Shifting the density of five strictly correlated atoms on 10 sites of a square lattice

A finite lattice model has five atoms, at most one per site. The sites are A (0,0), B (1,0), C (2,0), D (2,1), E (3,1), F (0,2), G (1,2), H (2,2), J (0,3), K (2,3):

  A B C
      D E
  F G H
  J   K

The soft-core pair energy 200/(1 + r⁶/64) is rounded to w = 197, 178, 100, 68, 22, 16, 12, 6 at squared distances r² = 1, 2, 4, 5, 8, 9, 10, 13. For 0 ≤ x ≤ 0.45 the mean occupations are ρ = A 0.5, B 1 − x, C 0.55, D 0.85 − x, E 0.45, F 0.3 + x, G 0.25 + x, H 0.35, J 0.45 − x, K 0.3 + x. A plan is a mixture of configurations (lists of occupied sites) with these means, and V(x) is the least mean repulsion of any plan.

The pair energies are
    B   C   D   E   F   G   H   J   K
A 197 100  68  12 100  68  22  16   6
B     197 178  68  68 100  68  12  12
C         197 178  22  68 100   6  16
D             197  68 178 197  22 100
E                  12  68 178   6  68
F                     197 100 197  68
G                         197 178 178
H                              68 197
J                                 100

Lower bounds. For a potential u on the sites, let c be the least of repulsion minus summed u over the 252 configurations. Averaging over a plan gives V(x) ≥ c + Σ u_i ρ_i(x), a line of slope u_F + u_G + u_K − u_B − u_D − u_J. Each u below is optimal at the stated x, and a configuration that attains c is in brackets.
1. At x = 0, u = (170, 419, 367, 456, 228, 103, 358, 300, 0, 78) has c = 1117 − 1614 = −497 (ABCGH) and Σuρ = 1444.85 − 336x, so V ≥ 947.85 − 336x.
2. At x = 0.45, u = (88, 231, 231, 386, 169, 165, 399, 346, 0, 130) has c = 978 − 1233 = −255 (ABEGH) and Σuρ = 1115.55 + 77x, so V ≥ 860.55 + 77x.
3. Lines 1 and 2 cross at x ≈ 0.21, where u = (98, 279, 227, 383, 140, 150, 373, 279, 0, 78) has c = 848 − 1039 = −191 (ABDHJ) and Σuρ = 1100.7 − 61x, so V ≥ 909.7 − 61x.
4. Lines 1 and 3 cross at x ≈ 0.14, where u = (127, 346, 294, 435, 207, 112, 358, 279, 0, 78) has c = 1134 − 1473 = −339 (ABDEG) and Σuρ = 1278.25 − 233x, so V ≥ 939.25 − 233x.
5. Lines 2 and 3 cross at x ≈ 0.36, where u = (88, 259, 244, 384, 167, 150, 384, 316, 0, 115) has c = 978 − 1214 = −236 (ABEGH) and Σuρ = 1124.85 + 6x, so V ≥ 888.85 + 6x.
6. Lines 1 and 4 cross at x ≈ 0.08, where u = (127, 376, 324, 456, 228, 103, 358, 300, 0, 78) has c = 1134 − 1545 = −411 (ABDEG) and Σuρ = 1356.7 − 293x, so V ≥ 945.7 − 293x.
7. Lines 3 and 4 cross at x ≈ 0.17, where u = (127, 331, 279, 435, 192, 127, 373, 279, 0, 78) has c = 1134 − 1458 = −324 (ABDEG) and Σuρ = 1256.5 − 188x, so V ≥ 932.5 − 188x.
8. Lines 3 and 5 cross at x ≈ 0.31, where u = (78, 259, 207, 374, 120, 140, 374, 270, 0, 79) has c = 848 − 981 = −133 (ABDHJ) and Σuρ = 1037.45 − 40x, so V ≥ 904.45 − 40x.
9. Lines 2 and 5 cross at x ≈ 0.40, where u = (88, 244, 244, 399, 182, 165, 399, 346, 0, 130) has c = 978 − 1259 = −281 (ABEGH) and Σuρ = 1152.6 + 51x, so V ≥ 871.6 + 51x.
10. Lines 4 and 6 cross at x ≈ 0.11, where u = (127, 355, 303, 435, 207, 103, 358, 279, 0, 78) has c = 1134 − 1482 = −348 (ABDEG) and Σuρ = 1289.5 − 251x, so V ≥ 941.5 − 251x.
11. Lines 3 and 7 cross at x ≈ 0.18, where u = (75, 279, 227, 383, 140, 127, 373, 279, 0, 78) has c = 848 − 1016 = −168 (ABDHJ) and Σuρ = 1082.3 − 84x, so V ≥ 914.3 − 84x.
12. Lines 5 and 8 cross at x ≈ 0.34, where u = (88, 259, 207, 384, 130, 150, 384, 290, 0, 89) has c = 848 − 1021 = −173 (ABDHJ) and Σuρ = 1070.95 − 20x, so V ≥ 897.95 − 20x.

Upper bounds. At both ends, and wherever the highest line changes, a plan attains it:
x = 0: 0.3 BCDFK + 0.25 ABDEJ + 0.2 BCDHJ + 0.1 ABDEG + 0.1 ABEGH + 0.05 ABCGH costs 0.3·926 + 0.25·776 + 0.2·1045 + 0.1·1134 + 0.1·978 + 0.05·1117 = 947.85.
Lines 1 and 6, x = 2.15/43 = 0.05: 0.3 BCDFK + 0.15 ABDEJ + 0.1 ABDEG + 0.1 ABDHJ + 0.1 ABEGH + 0.1 BCDHJ + 0.05 ACDHJ + 0.05 BCEFG + 0.05 BCEGK costs 0.3·926 + 0.15·776 + 0.1·1134 + 0.1·848 + 0.1·978 + 0.1·1045 + 0.05·796 + 0.05·978 + 0.05·953 = 931.05.
Lines 6 and 10, x = 4.2/42 = 0.1: 0.35 BCDFK + 0.15 ABEGH + 0.1 ABDEJ + 0.1 ABDHJ + 0.1 ACDHJ + 0.05 ABDEG + 0.05 BCEFG + 0.05 BCEGK + 0.05 BDEGJ costs 0.35·926 + 0.15·978 + 0.1·776 + 0.1·848 + 0.1·796 + 0.05·1134 + 0.05·978 + 0.05·953 + 0.05·1007 = 916.4.
Lines 10 and 4, x = 2.25/18 = 0.125: 0.375 BCDFK + 0.175 ABEGH + 0.125 ACDHJ + 0.075 ABDEJ + 0.075 BDEGJ + 0.05 ABDHJ + 0.05 ABEGK + 0.05 BCEFG + 0.025 ABDEG costs 0.375·926 + 0.175·978 + 0.125·796 + 0.075·776 + 0.075·1007 + 0.05·848 + 0.05·777 + 0.05·978 + 0.025·1134 = 910.125.
Lines 4 and 7, x = 6.75/45 = 0.15: 0.3 BCDFK + 0.15 ACDHJ + 0.1 ABDHJ + 0.1 ABEGH + 0.1 ABEGK + 0.1 BCEFG + 0.05 ABDEG + 0.05 BDEFK + 0.05 BDEGJ costs 0.3·926 + 0.15·796 + 0.1·848 + 0.1·978 + 0.1·777 + 0.1·978 + 0.05·1134 + 0.05·839 + 0.05·1007 = 904.3.
Lines 7 and 11, x = 18.2/104 = 0.175: 0.3 BCDFK + 0.175 ACDHJ + 0.15 ABEGK + 0.1 ABEGH + 0.075 ABDHJ + 0.075 BCEFG + 0.075 BDEFG + 0.025 BDEFK + 0.025 BDEGJ costs 0.3·926 + 0.175·796 + 0.15·777 + 0.1·978 + 0.075·848 + 0.075·978 + 0.075·1134 + 0.025·839 + 0.025·1007 = 899.6.
Lines 11 and 3, x = 4.6/23 = 0.2: 0.25 BCDFK + 0.2 ABEGK + 0.2 ACDHJ + 0.1 BDEFG + 0.05 ABDHJ + 0.05 ABEGH + 0.05 BCEFG + 0.05 BCFGH + 0.05 BDEFK costs 0.25·926 + 0.2·777 + 0.2·796 + 0.1·1134 + 0.05·848 + 0.05·978 + 0.05·978 + 0.05·1117 + 0.05·839 = 897.5.
Lines 3 and 8, x = 5.25/21 = 0.25: 0.25 ABEGK + 0.2 ACDHJ + 0.15 BCDFK + 0.15 BCFGH + 0.1 BDEFG + 0.1 BDEFK + 0.05 ACDFK costs 0.25·777 + 0.2·796 + 0.15·926 + 0.15·1117 + 0.1·1134 + 0.1·839 + 0.05·745 = 894.45.
Lines 8 and 12, x = 6.5/20 = 0.325: 0.25 BCFGH + 0.2 BDEFK + 0.175 ABEGK + 0.125 ACDFK + 0.1 ACDHJ + 0.075 ACDGK + 0.05 BEFGK + 0.025 ADEGJ costs 0.25·1117 + 0.2·839 + 0.175·777 + 0.125·745 + 0.1·796 + 0.075·979 + 0.05·839 + 0.025·813 = 891.45.
Lines 12 and 5, x = 9.1/26 = 0.35: 0.2 BCFGH + 0.15 ACDFK + 0.15 BDEFK + 0.15 BEFGK + 0.1 ABEGK + 0.1 ACDGK + 0.1 ACDHJ + 0.05 ABEGH costs 0.2·1117 + 0.15·745 + 0.15·839 + 0.15·839 + 0.1·777 + 0.1·979 + 0.1·796 + 0.05·978 = 890.95.
Lines 5 and 9, x = 17.25/45 = 23/60: 0.25 BEFGK + 11/60 ACDFK + 2/15 ACDGK + 2/15 BCFGH + 7/60 ABEGH + 1/12 BDEFK + 1/15 ACDHJ + 1/30 BCFHK costs 0.25·839 + (11/60)·745 + (2/15)·979 + (2/15)·1117 + (7/60)·978 + (1/12)·839 + (1/15)·796 + (1/30)·848 = 891.15.
Lines 9 and 2, x = 11.05/26 = 0.425: 0.375 BEFGK + 0.225 ACDFK + 0.125 ACDGH + 0.075 ABEGH + 0.075 BCFHK + 0.05 ACDGK + 0.05 BCFGH + 0.025 ACDHJ costs 0.375·839 + 0.225·745 + 0.125·1195 + 0.075·978 + 0.075·848 + 0.05·979 + 0.05·1117 + 0.025·796 = 893.275.
x = 0.45: 0.4 BEFGK + 0.2 ACDFK + 0.15 ACDGH + 0.1 BCFHK + 0.05 ABEGH + 0.05 ACDGK + 0.05 ACFGH costs 0.4·839 + 0.2·745 + 0.15·1195 + 0.1·848 + 0.05·978 + 0.05·979 + 0.05·974 = 895.2.
Mixing neighbouring plans attains it in between, so V is exact throughout. Its greatest sag below its end-to-end chord is 27.78, and relative to that the largest gap was 72% with 2 lines, 20% with 3, 11% with 4, 5.2% with 5, 4.6% with 6 or 7, 2.5% with 8, 1.7% with 9 or 10 and 1.0% with 11.

At a kink two potentials are optimal, so their difference stops a combination of counts n from fluctuating:
x | slope | in every optimal plan
0.05 | −336 → −293 | n(ABC) = 2
0.1 | −293 → −251 | n(AFGJK) = 2
0.125 | −251 → −233 | n(F) − n(BC) = −1
0.15 | −233 → −188 | n(FG) − n(BCE) = −1
0.175 | −188 → −84 | n(FGHJK) = 2
0.2 | −84 → −61 | n(AF) = 1
0.25 | −61 → −40 | 21n(GK) + 20n(J) + 11n(DH) + 10n(F) = 42, and also n(DGHK) = 2
0.325 | −40 → −20 | n(H) − n(BCJ) = −1
0.35 | −20 → 6 | 37n(CE) + 26n(HK) = 63
23/60 | 6 → 51 | n(H) − n(ACJ) − 2n(B) = −2
0.425 | 51 → 77 | n(BCDE) = 2
For any bias b between −188 and −84, V(x) − bx is least at x = 0.175.